Binary alloy on the pyrochlore lattice, with V₁, V₂, V₃ and W

The infinite pyrochlore lattice has sites (0,0,0), (1,1,0), (1,0,1), (0,1,1), repeated with periods (2,2,0), (2,0,2) and (0,2,2), with metric R² = x² + y² + z². Each site has an occupation n = 0 or 1, and H = Σ V nᵢnⱼ + Σ W nᵢnⱼnₖ, counting each pair once, with couplings labelled by symmetry class. A solute atom has n = 1, and a host atom n = 0. W acts on every image of the triangle (−1,−1,0), (0,0,0), (1,0,1) (6 per site).

class | R² | example | pairs per site
1 | 2 | (0,0,0) to (1,1,0) | 3
2 | 6 | (0,0,0) to (2,−1,1) | 6
3 | 8 | (0,0,0) to (−2,2,0), no site at its midpoint | 3

Bound the least energy per site E₀ at each concentration θ from 0 to 1/3, for (V₁, V₂, V₃, W) = (3, 1, 1, −1), (3, 2, 2, −1), (8, 4, 3, 1) and (−6, 3, 2, 1).

With spatial averages θ = ⟨n⟩, P = ⟨nᵢnⱼ⟩ and T = ⟨nᵢnⱼnₖ⟩, the energy per site is E = 3V₁P₁ + 6V₂P₂ + 3V₃P₃ + 6WT. An inequality that holds in every state of a small cluster can be averaged over all the cluster's symmetry images. That makes it a linear constraint on these moments in any configuration, periodic or not. Below, a, b, c, … are the values on a cluster's sites, in order, and brackets give the classes of their pairs. Coexisting domains of two structures attain the chord between their points (θ, E). Kanamori's method proves a chord to be E₀ by writing E minus the chord as a sum of nonnegative terms.

For (3, 1, 1, −1), E = 9P₁ + 6P₂ + 3P₃ − 6T. A search of periodic cells suggests these structures, with moments (θ, P₁, P₂, P₃, T):
I: the pure host; (0, 0, 0, 0, 0); E = 0
II: solute atoms only at (0,0,0), (2,2,0), (−1,3,0), (1,5,0), (1,−2,3), (−1,0,3), (2,1,3), (0,3,3), with periods (4,4,0), (4,−4,0), (2,0,6) (48-site cell, space group C2/c); (1/6, 0, 0, 0, 0); E = 0
III: solute atoms only at (0,0,0), (1,4,1), with periods (2,0,2), (0,2,2), (2,2,−4) (8-site cell, space group C2/c); (1/4, 0, 1/24, 1/12, 0); E = 1/2
IV: solute atoms only at (1,−1,−2), (3,1,−2), (0,2,−2), (0,0,0), (2,2,0), (−1,3,0), (1,5,0), (2,−1,1), (0,1,1), (3,2,1), (1,4,1), (0,−1,3), (3,0,3), (−2,1,3), (1,2,3), (0,0,4), with periods (4,4,0), (4,−4,0), (2,0,6) (48-site cell, space group P-1); (1/3, 1/18, 1/12, 1/18, 0); E = 7/6

On the triangle a (−1,−1,0), b (0,0,0), c (1,0,1) [ab, bc in class 1; abc in T], ⟨ab(1−c) + bc(1−a)⟩ = 2P₁ − 2T, so L₁ = P₁ − T ≥ 0.
Chord I–II is exact, as E = 6L₁ + 3P₁ + 6P₂ + 3P₃ ≥ 0.
On the 6-site cluster a (1,1,0), b (2,2,0), c (1,0,1), d (0,1,1), e (2,0,2), f (0,2,2), add these lines, whose means follow the arrows:
  −(a + b + c + d + e + f) → −6θ
  ab + ac + ad + cd + ce + df → 6P₁
  ae + af + bc + bd + cf + de → 6P₂
  be + bf + ef → 3P₃
  −(abc + abd + ace + adf + cde + cdf) → −6T
Over 2⁶ states the least sum is −1, so L₂ = 1 − 6θ + 6P₁ + 6P₂ + 3P₃ − 6T ≥ 0.
Chord II–III is exact, as E − (6θ − 1) = L₂ + 3P₁ ≥ 0.
On the regular tetrahedron a (0,0,0), b (1,1,0), c (1,0,1), d (0,1,1) [all pairs in class 1], the integer N = a+b+c+d has ⟨N⟩ = 4θ and ⟨N²⟩ = 4θ + 12P₁, so (N−1)(N−2) ≥ 0 gives L₃ = 1 − 4θ + 6P₁ ≥ 0.
Chord III–IV is exact, as E − (8θ − 3/2) = L₂ + (1/2)L₃ ≥ 0.

The formation energies E − 12θ are −2 (II), −5/2 (III) and −17/6 (IV). A linear program at fixed θ also bounds E₀, starting from the range that the one-site moment leaves each term alone (Fréchet's inequalities). The table gives its bound at the θ of II, III and IV as larger clusters are admitted, and the worst gap there, relative to the 11/18 by which IV beats a random arrangement with the same θ, which has E = 16/9.

θ | 1/6 | 1/4 | 1/3 | gap
each term alone (Fréchet) | −1 | −3/2 | −2 | 518%
plus L on ≤ 3 sites | 0 | 0 | 0 | 191%
plus L on ≤ 4 sites | 0 | 0 | 1/6 | 164%
plus L on ≤ 6 sites | 0 | 1/2 | 7/6 | 0

For (3, 2, 2, −1), E = 9P₁ + 12P₂ + 6P₃ − 6T. The candidates are:
I: θ = 0, E = 0
II: θ = 1/6, E = 0
V: solute atoms only where z ≡ 0 mod 3 (12-site cell, space group I4₁/amd); (1/3, 1/9, 0, 1/9, 0); E = 5/3

Chord I–II is exact, as E = 6L₁ + 3P₁ + 12P₂ + 6P₃ ≥ 0.
On a (1,1,0), b (2,2,0), c (1,0,1), d (0,1,1), e (3,2,1), f (2,3,1), g (2,0,2), k (3,1,2), l (0,2,2), m (1,3,2), add:
  −(c + d + e + f + g + k + l + m) − 2(a + b) → −12θ
  2ab + ac + ad + be + bf + cg + dl + ek + fm → 10P₁
  ae + af + ag + al + bc + bd + bk + bm + ck + cl + dg + dm + eg + em + fk + fl → 16P₂
  ak + am + bg + bl + ce + df + gl + km → 8P₃
  −(abc + abd + abe + abf + acg + adl + bek + bfm + cdg + cdl + efk + efm) → −12T
Over 2¹⁰ states the least sum is −2, so L₄ = 1 − 6θ + 5P₁ + 8P₂ + 4P₃ − 6T ≥ 0.
Chord II–V is exact, as E − (10θ − 5/3) = (2/3)L₂ + L₄ + 4T ≥ 0.
The formation energies E − 21θ are −7/2 (II) and −16/3 (V). At θ = 1/3 the linear program's bound, with Fréchet's inequalities always kept, drops from 5/3 to 19/12 without L₂ and 3/2 without L₄. No other single L matters there.

For (8, 4, 3, 1), E = 24P₁ + 24P₂ + 9P₃ + 6T. The candidates are:
I: θ = 0, E = 0
II: θ = 1/6, E = 0
III: θ = 1/4, E = 7/4
V: θ = 1/3, E = 11/3

Chord I–II is exact, as E = 24P₁ + 24P₂ + 9P₃ + 6T ≥ 0.
On the sites of L₄, add:
  −(c + d + e + f + g + k + l + m) − 2(a + b) → −12θ
  2ab + ac + ad + be + bf + cd + cg + dl + ef + ek + fm + gk + lm → 14P₁
  ae + af + ag + al + bc + bd + bk + bm + ck + cl + dg + dm + eg + em + fk + fl → 16P₂
  ak + am + bg + bl → 4P₃
  −(abc + abd + abe + abf + acg + adl + bek + bfm + cdg + cdl + cgk + dlm + efk + efm + egk + flm) → −16T
Over 2¹⁰ states the least sum is −2, so L₅ = 1 − 6θ + 7P₁ + 8P₂ + 2P₃ − 8T ≥ 0.
Chord II–III is exact, as E − (21θ − 7/2) = 2L₂ + (3/2)L₅ + (3/2)P₁ + 30T ≥ 0.
On a (1,1,0), b (2,2,0), c (1,0,1), d (0,1,1), e (2,0,2) [ab, ac, ad, cd, ce in class 1; ae, bc, bd, de in 2; be in 3], N = a+b+c+d+e has ⟨N⟩ = 5θ and ⟨N²⟩ = 5θ + 10P₁ + 8P₂ + 2P₃, so (N−1)(N−2) ≥ 0 gives L₆ = 1 − 5θ + 5P₁ + 4P₂ + P₃ ≥ 0.
Chord III–V is exact, as E − (23θ − 4) = 2L₂ + L₅ + L₆ + 26T ≥ 0.
The formation energies E − 63θ are −21/2 (II), −14 (III) and −52/3 (V). At θ = 1/3 the linear program's bound drops from 11/3 to 18/5 without L₂ and 43/12 without L₆. No other single L matters there.

For (−6, 3, 2, 1), E = −18P₁ + 18P₂ + 6P₃ + 6T. The candidates are:
I: θ = 0, E = 0
VI: solute atoms only at (0,0,0), (1,1,0), (1,0,1), (0,1,1), with periods (4,0,0), (0,4,0), (0,0,4) (16-site cell, space group P-43m); (1/4, 1/8, 0, 0, 0); E = −9/4
VII: solute atoms only where 3x − z ≡ 0, 1, 9, 10 mod 12 (24-site cell, space group P2/c); (1/3, 1/6, 1/36, 1/18, 0); E = −13/6

On (−1,−1,0), (0,0,0), (1,0,1) [ac in class 2; abc in T], L₇ = ⟨ac(1−b)⟩ = P₂ − T ≥ 0.
On the sites of L₁, L₈ = ⟨b(1−a)(1−c)⟩ = θ − 2P₁ + T ≥ 0.
Chord I–VI is exact, as E + 9θ = 3L₇ + 9L₈ + 15P₂ + 6P₃ ≥ 0.
On the tetrahedron a (4,0,0), b (2,2,0), c (1,0,1), d (3,1,2) [ad, bc, bd, cd in 2; ab in 3; ac in a further class 4, with R² = 10], N = a+b+c+d has ⟨N⟩ = 4θ and ⟨N²⟩ = 4θ + 8P₂ + 2P₃ + 2P₄, so (N−1)(N−2) ≥ 0 gives 1 − 4θ + 4P₂ + P₃ + P₄ ≥ 0. On the tetrahedron a (3,0,−1), b (0,0,0), c (1,1,0), d (3,2,1) [bc in 1; ac, cd in 2; ad in 3; ab in 4; bd in a further class 5, with R² = 14], N = a−b+c+d has ⟨N⟩ = 2θ and ⟨N²⟩ = 4θ − 2P₁ + 4P₂ + 2P₃ − 2P₄ − 2P₅, so N(N−1) ≥ 0 gives θ − P₁ + 2P₂ + P₃ − P₄ − P₅ ≥ 0. On the tetrahedron a (0,0,0), b (2,3,1), c (3,1,2), d (1,2,3) [bc, bd, cd in 2; ab, ac, ad in 5], N = a+b+c+d has ⟨N⟩ = 4θ and ⟨N²⟩ = 4θ + 6P₂ + 6P₅, so (N−1)(N−2) ≥ 0 gives 1 − 4θ + 3P₂ + 3P₅ ≥ 0. Adding these three with weights 3, 3 and 1 cancels P₄ and P₅ and leaves L₉ = 4 − 13θ − 3P₁ + 21P₂ + 6P₃ ≥ 0.
Chord VI–VII is not proved: E − (θ − 80/29) = (57/29)L₇ + (231/29)L₈ + (20/29)L₉ + (45/29)P₂ + (54/29)P₃ ≥ 0 falls 15/58 short, at moments (8/29, 4/29, 0, 0, 0) for which no structure was found.
The formation energies E − 12θ are −21/4 (VI) and −37/6 (VII). At θ = 1/3 the linear program's bound drops from −92/39 to −380/159 without L₇, −34/7 without L₈ and −11/4 without L₉. No other single L matters there.

The searches whose results were kept took 3 s.